A sum of squares for two coupled anharmonic coordinates

(a) A particle in two dimensions has H = −∇² + V with V = 4x⁴ + x²y²/2 + y⁴ − y²/4 (ħ²/2m = 1). E₀ is its lowest energy. Enclose E₀ between a sum of squares and a Gaussian.
(b) As in (a), with V = 4x⁴ + x²y² + y⁴ − y²/4.
(c) As in (a), with V = 4x⁴ + 2x²y² + y⁴ − y²/4.

Bounds are rounded outwards (lower ones down, upper ones up). Gaps and percentages come from the rounded numbers as printed.

(a) For any real vector field W, H = ΣAᵢ†Aᵢ + U with Aᵢ = ∂ᵢ + Wᵢ and U = V + div W − |W|². So E₀ ≥ min U.

W = (x, y) has div W = 2 and |W|² = x² + y², so
  U = 4x⁴ + x²y²/2 + y⁴ − x² − 5y²/4 + 2
    = 4(x² + y²/16 − 1/8)² + (63/64)(y² − 38/63)² + 199/126
and E₀ ≥ 199/126 > 1.57.

W = (3x/2, y) has div W = 5/2 and |W|² = 9x²/4 + y², so
  U = 4x⁴ + x²y²/2 + y⁴ − 9x²/4 − 5y²/4 + 5/2
    = 4(x² + y²/16 − 9/32)² + (63/64)(y² − 71/126)² + 943/504
and E₀ ≥ 943/504 > 1.87.

Upper bound. Let ψ² be Gaussian with variances (α, β) and mean 0, so that its kinetic energy is 1/(4α) + 1/(4β). Here ⟨V⟩ = 12α² + αβ/2 + 3β² − β/4. With α = 1/5 and β = 2/5, E₀ ≤ (5/4 + 5/8) + (12/25 + 1/25 + 12/25 − 1/10) = 111/40 < 2.78.

So 1.87 ≤ E₀ ≤ 2.78, a gap of 34% of the zero-point energy (2.71). Numerically (uncertified) E₀ ≈ 2.693. On the same scale the lower bounds 1.57 and 1.87 miss it by 41% and 30%, and the upper by 3.2%.

(b) W = (x, y) has div W = 2 and |W|² = x² + y², so
  U = 4x⁴ + x²y² + y⁴ − x² − 5y²/4 + 2
    = 4(x² + y²/8 − 1/8)² + (15/16)(y² − 3/5)² + 8/5
and E₀ ≥ 8/5 = 1.6.

W = (3x/2, y) has div W = 5/2 and |W|² = 9x²/4 + y², so
  U = 4x⁴ + x²y² + y⁴ − 9x²/4 − 5y²/4 + 5/2
    = 4(x² + y²/8 − 9/32)² + (15/16)(y² − 31/60)² + 29/15
and E₀ ≥ 29/15 > 1.93.

Upper bound. Here ⟨V⟩ = 12α² + αβ + 3β² − β/4. With α = 1/5 and β = 2/5, E₀ ≤ (5/4 + 5/8) + (12/25 + 2/25 + 12/25 − 1/10) = 563/200 < 2.82.

So 1.93 ≤ E₀ ≤ 2.82, a gap of 32% of the zero-point energy (2.75). Numerically (uncertified) E₀ ≈ 2.733. On the same scale the lower bounds 1.60 and 1.93 miss it by 41% and 29%, and the upper by 3.2%.

(c) W = (x, y) has div W = 2 and |W|² = x² + y², so
  U = 4x⁴ + 2x²y² + y⁴ − x² − 5y²/4 + 2
    = 4(x² + y²/4 − 1/8)² + (3/4)(y² − 2/3)² + 77/48
and E₀ ≥ 77/48 > 1.60.

W = (5x/3, y) has div W = 8/3 and |W|² = 25x²/9 + y², so
  U = 4x⁴ + 2x²y² + y⁴ − 25x²/9 − 5y²/4 + 8/3
    = 4(x² + y²/4 − 25/72)² + (3/4)(y² − 10/27)² + 8093/3888
and E₀ ≥ 8093/3888 > 2.08.

Upper bound. Here ⟨V⟩ = 12α² + 2αβ + 3β² − β/4. With α = 1/5 and β = 2/5, E₀ ≤ (5/4 + 5/8) + (12/25 + 4/25 + 12/25 − 1/10) = 579/200 < 2.90.

So 2.08 ≤ E₀ ≤ 2.90, a gap of 29% of the zero-point energy (2.82). Numerically (uncertified) E₀ ≈ 2.809. On the same scale the lower bounds 1.60 and 2.08 miss it by 43% and 26%, and the upper by 3.2%.